A bulk donor with Rashba coupling, in a Zeeman field

In effective atomic units, H = ½p² + 1.5(σ_xp_y − σ_yp_x) − σ_z − 1/r, with Pauli matrices σ. Enclose E, the lowest level with J_z = L_z + σ_z/2 = 3/2 and even parity in z, in the 3D continuum.

Bounds, including intermediate ones, are rounded outwards (lower ones down, upper ones up). Gaps and percentages come from the printed numbers.

Without the attraction, H₀ has the lowest band ½p² − √((1.5p_y)² + (1.5p_x)² + 1²). At its minimum the spin makes an angle with the field whose cosine is 4/9, and the energy is E₀ = −1.5²/2 − 1²/4.5 = −97/72.

Absorbing the coupling into a matrix gauge field costs at most (2.25 + 2.25)/2, so the diamagnetic inequality gives E ≥ −0.5 − 2.25 − 1 = −3.75. Giving 0.13p² to the attraction puts its lowest level in this sector, n = 2, at −0.125/0.26. Then the band of H₀ − 0.13p² starts at −1.5²/1.48 − 0.74·1²/4.5 ≥ −1.6848. Together, E ≥ −2.1656. From above, the trial function r e^(−λr) with nℓ, m, spin = 2p, 1, ↑ has ⟨H⟩ = 0.5λ² − 0.5λ − 1, and λ = 0.5 gives E ≤ −1.125.

To prove E ≥ ε, show that H − ε has no negative eigenvalue. For a share t of the kinetic energy, write H − ε = [t(p² + λ²)/2 − 1/r] + W. The bracket is diagonal in the Sturmians, which are Coulomb functions with the common exponent λ and ⟨1/r⟩ = 1. Its entries are tλn − 1, with n = radial nodes + ℓ + 1, so only the first few are negative. If W ≥ 0, then W ≥ WP(PWP)⁻¹PW for any projector P (Aronszajn), and with P on a few Sturmians that leaves a finite matrix. For one function φ, with w = ⟨s, Wφ⟩ on each Sturmian s, the determinant changes sign, so that one negative eigenvalue is lifted, if ⟨φ, Wφ⟩ + Σw²/(tλn − 1) < 0. Sturmians left out of a table have w = 0.

Take t = 0.22, λ = 2 and ε = −2.06. Then the band of H₀ − 0.11p² starts at −1.5²/1.56 − 0.78·1²/4.5 ≥ −1.61565. That is at least ε + tλ²/2 = −1.62, so W ≥ 0. For the single Sturmian φ with nℓ, m, spin = 2p, 1, ↑,
  Wφ = [3.12/r + 0.06 + 1.5(σ_xp_y − σ_yp_x) − σ_z]φ.
The table has each operator's element between s and φ at λ = 1. By scaling, w is their sum with the weights 0.06/2 = 0.03, 1.5 and −1/2 = −0.5, plus 3.12 for s = φ.
s (nℓ, m, spin) | overlap | σ_xp_y − σ_yp_x | σ_z | w | tλn − 1 | w²/(tλn − 1)
2p, 1, ↑ | 2 | 0 | 2 | 2.180 | −0.12 | −39.60
3p, 1, ↑ | −1 | 0 | −1 | 0.4700 | 0.32 | 0.6903
3d, 2, ↓ | 0 | −2 | 0 | −3.000 | 0.32 | 28.13
The last column and ⟨φ, Wφ⟩ = 2.180 add up to −8.6 < 0. That lifts the bracket's only negative entry, so E ≥ −2.06.

Now P takes all Sturmians with n ≤ N. The upper bound is Rayleigh–Ritz's in the same shells, with its own λ, and both are checked in interval arithmetic.
N | functions | λ | t | lower | upper | gap/binding | seconds, given λ
2 | 1 | 1.9 | 0.23 | −2.05 | −1.12 | 2.0 | 0.009
3 | 3 | 1.8 | 0.2 | −1.909 | −1.68 | 0.49 | 0.009
4 | 6 | 1.9 | 0.176 | −1.870 | −1.752 | 0.25 | 0.01
6 | 15 | 1.9 | 0.163 | −1.8258 | −1.8099 | 0.034 | 0.01
8 | 28 | 1.9 | 0.16 | −1.81917 | −1.8172 | 0.0042 | 0.01
11 | 55 | 1.9 | 0.16 | −1.818320 | −1.818257 | 1.3e-4 | 0.01
15 | 105 | 1.9 | 0.16 | −1.81829268 | −1.81829207 | 1.3e-6 | 0.02
21 | 210 | 1.9 | 0.16 | −1.81829242796 | −1.81829242751 | 9.6e-10 | 0.04
The binding energy obeys 0.47107020528 ≤ E₀ − E ≤ 0.47107020574, and relative gaps use its lower end. The earlier lower bounds fall short of the best upper one by 410% (diamagnetic inequality), 74% (shared kinetic energy) and 51% (one-function projection).

Perturbation theory from −1/8 adds −1 at first order, and −4.5 (ℓ = 2) at second order. Its total, −5.63, is below the best lower bound by 809% of the binding energy.

Keeping only the lowest angular momenta, at N = 11 and the same λ, with t searched afresh:
max ℓ | its weight in ψ at N = 21 (uncertified) | lower | upper
1 | 0.6108 | −2.05 | −1.12
2 | 0.2482 | −1.899 | −1.721
3 | 0.0983 | −1.864 | −1.771
4 | 0.0254 | −1.831 | −1.806
5 | 0.0127 | −1.8246 | −1.8130

The best Ritz function's moments (uncertified), with the first trial's in brackets, are ⟨1/r⟩ ≈ 0.662 (0.250), ⟨r⟩ ≈ 1.82 (5.00), ⟨σ_xp_y − σ_yp_x⟩ ≈ −1.39 (0) and ⟨σ_z⟩ ≈ 0.447 (1.00).

Other levels, bounded the same way:
sector | level | lower | upper | level − E ≥ | ≤
J_z = 1/2, even in z | 1 | −2.31216 | −2.31215 | −0.49387 | −0.49385
J_z = −1/2, even in z | 1 | −2.04299 | −2.04298 | −0.22470 | −0.22468
J_z = −3/2, even in z | 1 | −1.74393 | −1.74392 | 0.07436 | 0.07438

The sector's lowest level of H + gσ_z is concave in g, and its slope is the mean ⟨σ_z⟩. So the chords between lower bounds at ±g and E ≤ −1.81829242751 enclose that mean.
g | lower at g | lower at −g | mean ≥ | ≤
0.3 | −1.70174313717 | −1.96897453647 | 0.38 | 0.51
0.03 | −1.80506130332 | −1.83186571050 | 0.441 | 0.453
0.003 | −1.81695387793 | −1.81963439966 | 0.4461 | 0.4474